Positive kernels for the spin-½ chain with Heisenberg couplings (2/3)^(r − 1) and short-range Heisenberg bonds

Each site n ∈ ℤ has a spin Sₙ of length ½ (ħ = 1), and

H = Σₙ Σᵣ J(r) Sₙ·Sₙ₊ᵣ + Σₙ [0.5 Sₙ·Sₙ₊₁],

with J(r) = (2/3)^(r − 1) for every r ≥ 1. Bound the ground-state energy per site, e, with no cut-off on the range.

Bounds are rounded outwards (lower ones down, upper ones up), and each term of a lower bound, such as the self-energy, is rounded down. Gaps and percentages come from the printed numbers.

For a block of ℓ adjacent spins with total spin T, let Q(ℓ) = T² ≥ 0. Summed over positions, it holds each pair at distance r < ℓ with weight 2(ℓ − r), and each Sₙ² with weight ℓ. Since J = 1, 2/3, 4/9, 8/27, 16/81, 32/243, … is convex, the numbers a(ℓ) = [J(ℓ − 1) − 2J(ℓ) + J(ℓ + 1)]/2 are positive: a(4) = 2/81, a(5) = 4/243, a(6) = 8/729, a(7) = 16/2187, …. Per site, the sum of a(ℓ)Q(ℓ) over ℓ ≥ 4 is ½G(0) Sₙ² + Σᵣ G(r) Sₙ·Sₙ₊ᵣ, where G equals J for r ≥ 3 and continues inwards along a straight line, G(2) = 16/27, G(1) = 20/27 and G(0) = 8/9. G is called a positive kernel because this operator is nonnegative. Odd blocks have half-integer spin and Q ≥ 3/4, so it is even at least (3/4)[a(5) + a(7) + …] ≥ 0.0222.

Taking that operator out of H leaves J − G = 7/27 at r = 1 and 2/27 at r = 2, the short-range terms, and the self-energy −(4/9) Sₙ² = −1/3. Apart from that constant, this is the sum of the translates of

K = (41/108) (S₁·S₂ + S₂·S₃) + (2/27) S₁·S₃,

and so at least K's lowest level per site. The sectors of K begin at −13/36 ≈ −0.36111 for total spin ½ (2 multiplets) and 5/24 ≈ 0.208 for 3/2 (1). So e ≥ −0.3612 − 0.3334 + 0.0222 = −0.6724.

A matrix-product state of bond dimension 24, with blocks of over 49 spins bounded piecewise by Cauchy–Schwarz, gives e ≤ −0.594. It has ⟨Q(4)⟩ = 0.75, ⟨Q(5)⟩ = 0.85, ⟨Q(6)⟩ = 0.82, ⟨Q(7)⟩ = 0.88 and ⟨Q(12)⟩ = 0.92. Its Σ a(ℓ)[⟨Q(ℓ)⟩ − min Q(ℓ)] over 4 ≤ ℓ ≤ 49 is 0.039, which is 50% of the gap from −0.594 down to −0.6724.

Using only blocks with ℓ ≥ 6 gives G(0), …, G(4) ≈ 0.5267, 0.4609, 0.3951, 0.3292, 0.2634, so J − G ≈ 0.5391, 0.2716, 0.1152, 0.0329. Sharing each remaining term unevenly among its copies on five spins gives

K = 0.2 S₁·S₂ + 0.31955 S₂·S₃ + 0.31955 S₃·S₄ + 0.2 S₄·S₅ + 0.1 S₁·S₃ + 0.0716 S₂·S₄ + 0.1 S₃·S₅ + 0.0576 S₁·S₄ + 0.0576 S₂·S₅ + 0.0329 S₁·S₅.

The sectors of K begin at −0.449004 for total spin ½, −0.226 for 3/2 and 0.3647 for 5/2. So e ≥ −0.4491 − 0.1976 (self-energy) + 0.0098 (odd blocks) − 0.0001 (rounding of the couplings) = −0.637.

Below, couplings that fit in a cluster are bounded by minimizing over density matrices with equal left and right marginals. The longer ones are each set to their least value, −0.75 J(r), or absorbed in a kernel that equals J at those distances. It is the straight line, or an optimized one that may hold any squares of weighted sums of 25 adjacent spins and reweight the odd blocks. A gap is the distance to −0.594 as a fraction of |e| ≈ 0.594.

spins | ΣJ beyond the cluster | bond by bond | gap | straight line | gap | optimized | gap | its time
3 | 1.3 | −1.584 | 167% | −0.6723 | 13% | −0.666 | 12% | 0.1 s
4 | 0.89 | −1.473 | 148% | −0.6723 | 13% | −0.666 | 12% | 0.1 s
5 | 0.59 | −1.049 | 77% | −0.637 | 7.2% | −0.633 | 6.6% | 0.1 s
6 | 0.40 | −0.993 | 67% | −0.637 | 7.2% | −0.633 | 6.6% | 0.2 s
7 | 0.26 | −0.804 | 35% | −0.620 | 4.4% | −0.618 | 4.0% | 0.5 s
8 | 0.18 | −0.778 | 31% | −0.620 | 4.4% | −0.618 | 4.0% | 0.3 s
9 | 0.12 | −0.693 | 17% | −0.611 | 2.9% | −0.610 | 2.7% | 0.8 s
10 | 0.078 | −0.681 | 15% | −0.611 | 2.9% | −0.610 | 2.7% | 8 s

Altogether −0.610 ≤ e ≤ −0.594. The lower bound comes from the table's optimized entry for nine spins, by a separate certificate that is not printed. On ten spins the optimized kernel leaves a gap of 0.016, 5.4 times smaller than the 0.087 from bounding far bonds one by one. The kernels there, and the uncertified means of Sₙ·Sₙ₊ᵣ, are:

r | J | straight-line G | optimized G | mean with the optimized G | in the trial state
0 | – | 0.113 | 0.147 | – | –
1 | 1.0 | 0.104 | 0.142 | −0.450 | −0.440
2 | 0.67 | 0.095 | 0.135 | 0.177 | 0.162
3 | 0.44 | 0.087 | 0.124 | −0.154 | −0.126
4 | 0.30 | 0.078 | 0.110 | 0.113 | 0.080
5 | 0.20 | 0.069 | 0.096 | −0.121 | −0.068
6 | 0.13 | 0.061 | 0.080 | 0.113 | 0.051
7 | 0.088 | 0.052 | 0.065 | −0.154 | −0.045
8 | 0.059 | 0.043 | 0.051 | 0.177 | 0.036
9 | 0.039 | 0.035 | 0.038 | −0.450 | −0.033